Temple and Schur bounds for Ni₅ as a 5-site fragment of the triangular lattice

All 5 sites are Ni²⁺ (s = 1). H = Σ J Sᵢ·Sⱼ over 5 bonds (model values, cm⁻¹):
J = 20 on 1–3, 1–4, 3–4
J = −8 on 2–3, 4–5
Bound E(S), the lowest energy of total spin S, and find the ground state's spin.

Bounds are rounded outwards (lower ones down, upper ones up), and the squared elements w and the terms of Schur's sum are rounded up. Errors and differences come from the printed numbers.

With S(…) summing spins, H is H₀ = 20 S₁·S₄ + 20 S(1,4)·S₃ plus V = −8 S₂·S₃ − 8 S₄·S₅. If S(1,4), S(1,3,4) and S(1,3,4,5) have spins a, b and c, H₀ has Kambe's levels ε = 10 b(b+1) − 60. Piece by piece,
  −8 S₂·S₃ ≥ −8×1×1 = −8
  −8 S₄·S₅ ≥ −8×1×1 = −8
So V ≥ −8 − 8 = −16.

By Weyl, a sector's nth level is at least its nth ε − 16; ρ is this bound for n = 2. Its first Kambe state has ⟨H⟩ = η ≥ E, where each bond of V adds J × projection factors × the dot product of the groups it joins. V's squared elements w to other states follow from 6j symbols, and only nonzero ones are listed. Temple gives E ≥ η − Σw/(ρ − η) if η < ρ. The Schur complement gives E ≥ L if L < ρ and Σ w/(ε − 16 − L) ≤ η − L.

S = 0, 6 multiplets: (a, b, c) = (1, 0, 1) at ε = −60, (0, 1, 1) at −40, (1, 1, 1) at −40, (2, 1, 1) at −40, …
  η = −60 + 0 + 0 = −60, and ρ = −56.
  To (0, 1, 1) at −40: w = 8²×4/9 < 28.45
  To (1, 1, 1) at −40: w = (−2×8 − 8)²×1/3 = 192
  To (2, 1, 1) at −40: w = 8²×5/9 < 35.56
  Temple: E ≥ −60 − 256.01/4 ≥ −124.01, worse than Weyl's −76.
  Schur: L = −74.13 works, as 28.45/18.13 + 192/18.13 + 35.56/18.13 ≤ 1.57 + 10.591 + 1.962 = 14.123 ≤ 14.13.

S = 1, 15 multiplets: (a, b, c) = (1, 0, 1) at ε = −60, (0, 1, 0) at −40, (1, 1, 0) at −40, (2, 1, 0) at −40, …
  η = −60 + 0 + 0 = −60, and ρ = −56.
  To (1, 1, 0) at −40: w = 8²×4/9 < 28.45
  To (0, 1, 1) at −40: w = 8²×4/9 < 28.45
  To (1, 1, 1) at −40: w = (−8 − 8)²×1/3 < 85.34
  To (2, 1, 1) at −40: w = 8²×5/9 < 35.56
  To (1, 1, 2) at −40: w = 8²×5/9 < 35.56
  Temple: E ≥ −60 − 213.36/4 ≥ −113.34, worse than Weyl's −76.
  Schur: L = −72.75 works, as 28.45/16.75 + 28.45/16.75 + 85.34/16.75 + 35.56/16.75 + 35.56/16.75 ≤ 1.699 + 1.699 + 5.095 + 2.123 + 2.123 = 12.739 ≤ 12.75.

S = 2, 15 multiplets: (a, b, c) = (1, 0, 1) at ε = −60, (0, 1, 1) at −40, (1, 1, 1) at −40, (2, 1, 1) at −40, …
  η = −60 + 0 + 0 = −60, and ρ = −56.
  To (0, 1, 1) at −40: w = 8²×4/9 < 28.445
  To (2, 1, 1) at −40: w = 8²×5/9 < 35.556
  To (1, 1, 2) at −40: w = 8²×1 = 64
  Temple: E ≥ −60 − 128.001/4 ≥ −92.01, worse than Weyl's −76.
  Schur: L = −69.49 works, as 28.445/13.49 + 35.556/13.49 + 64/13.49 ≤ 2.1086 + 2.6358 + 4.7443 = 9.4887 ≤ 9.49.

Diagonalization certifies −67.957 ≤ E(0) ≤ −67.956. Errors from that upper end, relative to η − E ≈ −60 + 67.956 = 7.956, with Schur and Ritz keeping the lowest Kambe states exactly:
  Weyl: ≥ −76 (101%)
  Temple: ≥ −124.01 (705%)
  1 state: ≥ −74.13 (78%), ≤ −60 (100%)
  4 states: ≥ −68.11 (1.9%), ≤ −67.69 (3.3%)
Second-order perturbation theory, −60 − 28.45/20 − 192/20 − 35.56/20 ≈ −72.80, is too low by 61% of η − E.

For other spins Weyl gives E(3) ≥ −56 from (0, 1, 2), E(4) ≥ −16 from (1, 2, 3), E(5) ≥ 44 from (2, 3, 4). That leaves S = 0, 1 and 2 open. With every sector diagonalized, E(0) ≤ −67.956 and any other spin has E ≥ −67.368, so 0 is lowest, by at least 0.588 cm⁻¹.